Replacing the long-range repulsion in a seven-dot piece of the triangular lattice by a short-range lower bound

The dots, with one orbital each, lie on a triangular grid:

 1   2
   3   4   5
 6   7

The 10 nearest-neighbour bonds are 1–2–3–4–5, 6–7, 1–3, 2–4, 3–6, 3–7 and 4–7. The Hamiltonian is H = −t Σ hᵢⱼ + U Σ nᵢ↑nᵢ↓ + Σ Vᵢⱼnᵢnⱼ, where hᵢⱼ = Σσ (c†ᵢσ cⱼσ + h.c.) hops along a bond. Here t = 1 and U = 12, so energies are in units of t. The last sum has each pair of dots once. At r spacings apart, Vᵢⱼ is 4/r rounded to 0.01.

E₀ is the lowest energy of this finite extended Hubbard model with six electrons. How much of the repulsion can a short-range model keep, while staying below it as an operator?

Bounds are rounded outwards (lower ones down, upper ones up), and the uniform repulsion W is rounded down. Errors come from the printed numbers.

Up to one-body terms the repulsion is ½Σᵢⱼ Vᵢⱼnᵢnⱼ, with Vᵢᵢ = U. Its rows for inequivalent dots are:
dot 1: 12.00, 4.00, 4.00, 2.31, 1.51, 2.31, 2.00
dot 2: 4.00, 12.00, 4.00, 4.00, 2.31, 2.00, 2.31
dot 3: 4.00, 4.00, 12.00, 4.00, 2.00, 4.00, 4.00
dot 4: 2.31, 4.00, 4.00, 12.00, 4.00, 2.31, 4.00
dot 5: 1.51, 2.31, 2.00, 4.00, 12.00, 1.51, 2.31

Put xᵢ = nᵢ − ρᵢ, with ρ = (1.01, 0.9, 0.31, 0.79, 1.08, 1.01, 0.9) rounded from the symmetry-averaged density of H's numerical ground state, so that Σxᵢ = 0; all eigenvalues below are on such neutral vectors. If V − W is positive semidefinite on them, dropping ½x·(V − W)x can only lower the energy. This is Onsager's argument, and it leaves the repulsion W and a one-body potential. The simpler model's ground state, tried in the full H, also gives an upper bound. A uniform on-site W can be as large as V's least eigenvalue, 6.632, whose charge pattern is (0.27, −0.28, −0.40, 0.68, −0.27, 0.27, −0.28). With W = 6.63, the dropped term's mean in H's numerical ground state is spread over V's eigenvectors as follows.

eigenvalue v | ⟨x²⟩ along it | ½(v − 6.63)⟨x²⟩
6.632 | 0.2718 | 0.0003
7.228 | 0.2577 | 0.077
7.690 | 0.1949 | 0.103
8.846 | 0.1656 | 0.183
11.690 | 0.0720 | 0.182
11.948 | 0.0892 | 0.237

A small semidefinite program then chooses, for each of two ranges, a W that is positive semidefinite on neutral vectors and makes that mean nearly least, and V − W ⪰ 0 is checked exactly after rounding. The table has one entry of each symmetry class where some W isn't 0.

dot or pair | V | W on-site | W up to one bond
1 | 12.00 | 7.03 | 9.68
2 | 12.00 | 7.62 | 9.68
3 | 12.00 | 6.82 | 10.14
4 | 12.00 | 5.37 | 8.79
5 | 12.00 | 8.80 | 9.29
1–2 | 4.00 | 0 | 2.00
1–3 | 4.00 | 0 | 2.14
2–3 | 4.00 | 0 | 1.93
2–4 | 4.00 | 0 | 1.26
3–4 | 4.00 | 0 | 1.51
4–5 | 4.00 | 0 | 1.16

Each interacting model's energy is certified by Cholesky factorization in every spin sector, in about 0.1 s. The best determinant found, which breaks spin symmetry with |n↑ − n↓| up to 0.94, gives 37.954, which is 0.788 above the last row's upper bound. Errors are measured from that bound, as shares of this correlation energy.

W | largest eigenvalue of V − W | dropped term's mean in H's state | Σ⟨nᵢ↑nᵢ↓⟩ in the simpler model | E₀ ≥ | E₀ ≤ | lower bound's error
none (Hartree) | 11.95 | 4.268 | 1.70 | 27.632 | 44.501 | 1210%
uniform on-site | 5.32 | 0.782 | 0.44 | 36.240 | 37.343 | 118%
on-site | 4.76 | 0.598 | 0.36 | 36.474 | 37.283 | 88%
up to one bond | 1.56 | 0.079 | 0.32 | 37.082 | 37.170 | 11%
all of V | 0.00 | 0.000 | 0.30 | 37.165 | 37.166 | –

Cutting V off in the fluctuations x, while keeping the one-body potential, isn't safe. Taking U alone or U and the bonds' Vᵢⱼ as W leaves least eigenvalues of −5.37 and −4.31 in V − W, and gives energies of about 38.755 and 37.206, both above E₀.